Quantum bond vibrations in s-indacene, C₁₂H₈

In a Su–Schrieffer–Heeger model without Coulomb terms, 12 π electrons in all, each of spin ½, move on 12 carbon atoms, bonded along 1–2–3–4–5–6–7–8–9–10–11–12–1, 3–11, 5–9. The one-electron matrix h has −t on each of the 14 bonds, and each t is the coordinate of its own untruncated oscillator, with the potential (t − 1)²/κ and the quantum ω. In units of an unstrained bond's hopping, κ = 0.5 and ω = 0.1. Enclose the ground energy E, counted from the free oscillators' zero-point energy.

Bounds are rounded outwards (lower ones down, upper ones up), and both terms of a bond's energy are rounded so as to lower it. The tables' gaps come from the printed numbers.

At t = 1, det(x + h) = x(x − 2)(x² + x − 1)²(x² + x − 3)(x⁴ − x³ − 5x² + 2x + 4). The occupied Hückel levels are −2.438, −2.000, −1.303, −1.139, −0.618, −0.618, which before rounding give −16.231. A Lewis structure that doubles 1–12, 2–3, 4–5, 6–7, 8–9, 10–11, at t = 1.5, gives E ≤ −6·2.5 = −15.

At any geometry the electrons' energy is at least −tr|X|, with X = h − μ, and tr|X| ≤ tr(A + XA⁻¹X)/2 for every matrix A > 0. That is quadratic in the t's, so H lies above a set of softened harmonic oscillators. For μ = 0 and a diagonal A, each atom adds −A/2. A bond gains −ct², with c the mean of 1/A on its two atoms, and its ground energy is −c/(1 − κc) + (ω/2)(√(1 − κc) − 1).
A = 2, as in McClelland's bound, gives E ≥ −12·1 − 14(0.6667 + 0.0067) = −21.4276. Better, take A = 1.9 on the eight atoms with two bonds and 2.3 on the four atoms with three bonds:
four bonds of type 2–2: c = 10/19, 1 − κc = 14/19, energy −0.7143 − 0.0071
eight bonds of type 2–3: c = 210/437, 1 − κc = 332/437, energy −0.6326 − 0.0065
two bonds of type 3–3: c = 10/23, 1 − κc = 18/23, energy −0.5556 − 0.0058
So E ≥ −(8·1.9 + 4·2.3)/2 − 4·0.7214 − 8·0.6391 − 2·0.5614 = −21.3212.

From above, relaxing the bonds to t = 1 + κp, with p the bond order, moves the levels to −3.12, −2.57, −1.70, −1.51, −0.79, −0.79, at an elastic cost of 2.384. From the unrounded levels, that determinant gives E ≤ −18.613, and mixing in states with one phonon and one electron–hole pair gives E ≤ −18.658 (30 ms). The unrounded levels' HOMO–LUMO gap goes from 0.618 to 0.792. The tables give upper minus lower bound relative to the upper bound's gain over Hückel, here 2.427. The choice A = |X|, with μ at the Fermi level, makes the inequality exact at one geometry. At the relaxed one its diagonal is 1.72, 1.58, 1.99, 1.65, 1.99, 1.58, 1.72, 1.58, 1.99, 1.65, 1.99, 1.58. The first two rows are worked above, and each later bound is a separate certificate with a full matrix A.
A | E ≥ | gap
a number | −21.4276 | 114%
by number of bonds | −21.3212 | 110%
|X| with every t ≈ 1.29 | −18.846 | 7.7%
|X| at the relaxed geometry | −18.827 | 7.0%
optimized (30 ms) | −18.808 | 6.2%

At the relaxed geometry the comparison potential touches the true one and is convex, so for classical nuclei that geometry is the global minimum (to 10⁻⁶ in energy). The optimized A leaves frequencies of 0.57, 0.57, 0.62, 0.65, 0.66, 0.70, 0.73, 0.78, 0.80, 0.81, 0.82, 0.84, 0.86, 0.88 times ω. Against the determinant it loses 0.195, 4.5% of that in the potential's minimum and 95.5% in zero-point energy, while the phonon admixture gains 0.045. Uncertified:
bonds | Hückel p | relaxed t | mean t in the lower bound
1–2, 1–12, 6–7, 7–8 | 0.66 | 1.33 | 1.33
2–3, 5–6, 8–9, 11–12 | 0.54 | 1.27 | 1.27
3–4, 4–5, 9–10, 10–11 | 0.59 | 1.30 | 1.30
3–11, 5–9 | 0.47 | 1.23 | 1.23

one change | range of relaxed t | E ≥, relaxed A | E ≥, optimized A | E ≤ | gap
ω = 0.03 | as above | −18.678 | −18.674 | −18.627 | 2.0%
ω = 0.3 | as above | −19.252 | −19.156 | −18.731 | 17%
ω = 0.5 | as above | −19.677 | −19.470 | −18.790 | 27%
ω = 1 | as above | −20.740 | −20.176 | −18.904 | 48%
κ = 0.1 | 1.05 to 1.07 | −16.752 | −16.750 | −16.718 | 6.6%
κ = 0.2 | 1.09 to 1.13 | −17.271 | −17.267 | −17.204 | 6.5%
κ = 0.3 | 1.14 to 1.20 | −17.789 | −17.782 | −17.689 | 6.4%
κ = 1.2 | 1.45 to 1.98 | unstable | −22.429 | −22.050 | 6.5%
κ = 1.5 | 1.49 to 2.31 | unstable | −24.032 | −23.580 | 6.2%